Six strictly correlated electrons in a power-law cloud with a dome-shaped core

In continuous three-dimensional space, six electrons have a density ρ that is the sum of a part ∝ (1 − r²/4)² for r < 2, holding 1, and a part ∝ (1 + r²/16)⁻⁴, holding 5. Pairs at distance d repel with w = exp(−d/2)/d. V is the least mean repulsion of any plan, a joint distribution of the 6 positions with density ρ.

Bounds on V are rounded outwards (lower ones down, upper ones up), and percentages come from the printed numbers unless stated otherwise.

A first bound uses only ∫r²ρ = 1·(4/3) + 5·16 = 244/3. As Σ_{i<j} d² = 6Σ|r_i|² − |Σr_i|², the mean d² of the 15 pairs is at most (2/5)·(244/3) ≈ 32.53, and since w is falling and convex in d², V is at least 15 times w at that d²: V ≥ 0.151.

Upper bounds. The mean number N(r) within r is 1, 2, … at r = 1.22, 1.81, 2.56, 3.39, 4.65. Cut ρ into 2400 thin shells of equal weight, deal them into 400 equally likely configurations, optimize each one's angles and rotate it at random. Placing electrons at N(r) = t, 1 + t, 2 + t, … for 0 < t < 1 gives V ≤ 0.63816, the zigzag t, 2 − t, 2 + t, 4 − t, 4 + t, … gives 0.61253, and annealing the deal gives 0.60923 (12 s).

Lower bounds. Suppose w ≥ g = u(r) + u(r′) + Σ_{l≤L} K_l(r, r′) P_l(cos θ) at all radii and mutual angles θ, where each kernel K_l is positive semidefinite. Summed over all pairs and self-pairs, its term is a sum of squared multipole moments, which average at least those of ρ (zero for l > 0). So V ≥ 5∫ρu + ½∬ρρK₀ − ½Σ∫ρK_l(r, r). A semidefinite program finds g in 18 radial splines, and interval arithmetic checks it everywhere, lowering it slightly where needed. Gaps to the best plan are relative to its repulsion:
L | unknowns | V ≥ | gap | time | g at r = r′ = 2.6
0 | 171 | 0.37917 | 38% | 4 s | 0.0143
1 | 342 | 0.59906 | 1.7% | 6 s | 0.0406 + 0.0380 cos θ
2 | 513 | 0.60715 | 0.34% | 10 s | 0.0483 + 0.0485 cos θ + 0.0124 P₂
3 | 684 | no gain | 0.34% | 11 s | 0.0484 + 0.0489 cos θ + 0.0125 P₂
4 | 855 | no gain | 0.34% | 21 s | 0.0483 + 0.0487 cos θ + 0.0124 P₂
Terms of g under 0.00005 in size are left out.

So 0.60715 ≤ V ≤ 0.60923. What follows is uncertified. In the best plan, multipole fluctuations account for 7% of the unrounded gap (l = 0), 6% (l = 1) and 8% (l = 2). The rest is any other l, w − g on the plan's pairs, and discretization.

The bound's derivative approximates the Kantorovich potential v = δV/δρ; a trap −v would balance the repulsion. The last three columns are averages over the best plan, for an electron at r and for the count within r:
r | N(r) | ρ | v − v(7.7) | outward force | distance to nearest neighbour | count's variance
0.65 | 0.20 | 0.16 | 0.605 | 0.16 | 2.3 | 0.16
0.98 | 0.60 | 0.13 | 0.544 | 0.20 | 2.2 | 0.24
1.3 | 1.14 | 0.086 | 0.477 | 0.21 | 2.3 | 0.13
1.6 | 1.68 | 0.052 | 0.413 | 0.21 | 2.3 | 0.24
2 | 2.26 | 0.026 | 0.335 | 0.18 | 2.5 | 0.29
2.4 | 2.79 | 0.019 | 0.267 | 0.16 | 2.7 | 0.17
2.8 | 3.31 | 0.013 | 0.211 | 0.13 | 2.9 | 0.22
3.2 | 3.79 | 0.0088 | 0.165 | 0.10 | 3.2 | 0.32
3.7 | 4.30 | 0.0053 | 0.120 | 0.077 | 3.8 | 0.21
4.4 | 4.85 | 0.0027 | 0.0755 | 0.052 | 4.2 | 0.13
5.6 | 5.41 | 0.00082 | 0.0309 | 0.026 | 5.2 | 0.24
7.7 | 5.80 | 0.00013 | 0 | 0.0074 | 7.2 | 0.16

How closely the rounded series for g follow w at r = r′ = 2.6:
θ | w | L = 1 | L = 2 | L = 4
15° | 1.0493 | 0.0773 | 0.1063 | 0.1065
30° | 0.3791 | 0.0735 | 0.0981 | 0.0982
45° | 0.1858 | 0.0675 | 0.0857 | 0.0858
60° | 0.1048 | 0.0596 | 0.0710 | 0.0711
75° | 0.0649 | 0.0504 | 0.0559 | 0.0560
90° | 0.0433 | 0.0406 | 0.0421 | 0.0421
105° | 0.0308 | 0.0308 | 0.0308 | 0.0307
120° | 0.0234 | 0.0216 | 0.0225 | 0.0224
150° | 0.0162 | 0.0077 | 0.0140 | 0.0139
180° | 0.0143 | 0.0026 | 0.0122 | 0.0120

Each program's dual is a relaxed pair distribution. In any plan 6 + 2⟨Σ_{i<j} P_l(cos θ)⟩ is a mean square, but these distributions need to keep it nonnegative only for l ≤ L:
l | L = 1 | L = 2 | L = 4 | plan
1 | 0.4 | 0.9 | 0.9 | 1.1
2 | −4 | 1.1 | 1.0 | 0.7
3 | 11 | 6 | 6 | 3
4 | 11 | 15 | 14 | 13
5 | 1.2 | 1.6 | 0.8 | 3
6 | 7 | 8 | 7 | 6

Some of the plan's configurations, as radii and angles from the outermost, with their repulsion before rounding:
8.9 at 0°, 3.4 at 83°, 2.7 at 78°, 2.6 at 78°, 1.8 at 179°, 0.51 at 24°: repulsion 0.585
5.2 at 0°, 4.2 at 86°, 2.8 at 85°, 2.2 at 167°, 1.7 at 88°, 0.75 at 54°: repulsion 0.620
5.7 at 0°, 4.0 at 87°, 3.0 at 85°, 2.0 at 171°, 1.5 at 81°, 0.91 at 57°: repulsion 0.617
5.8 at 0°, 3.9 at 87°, 3.2 at 86°, 2.0 at 175°, 1.3 at 75°, 1.0 at 62°: repulsion 0.615
6.1 at 0°, 3.9 at 87°, 3.3 at 86°, 1.9 at 178°, 1.2 at 70°, 1.2 at 67°: repulsion 0.612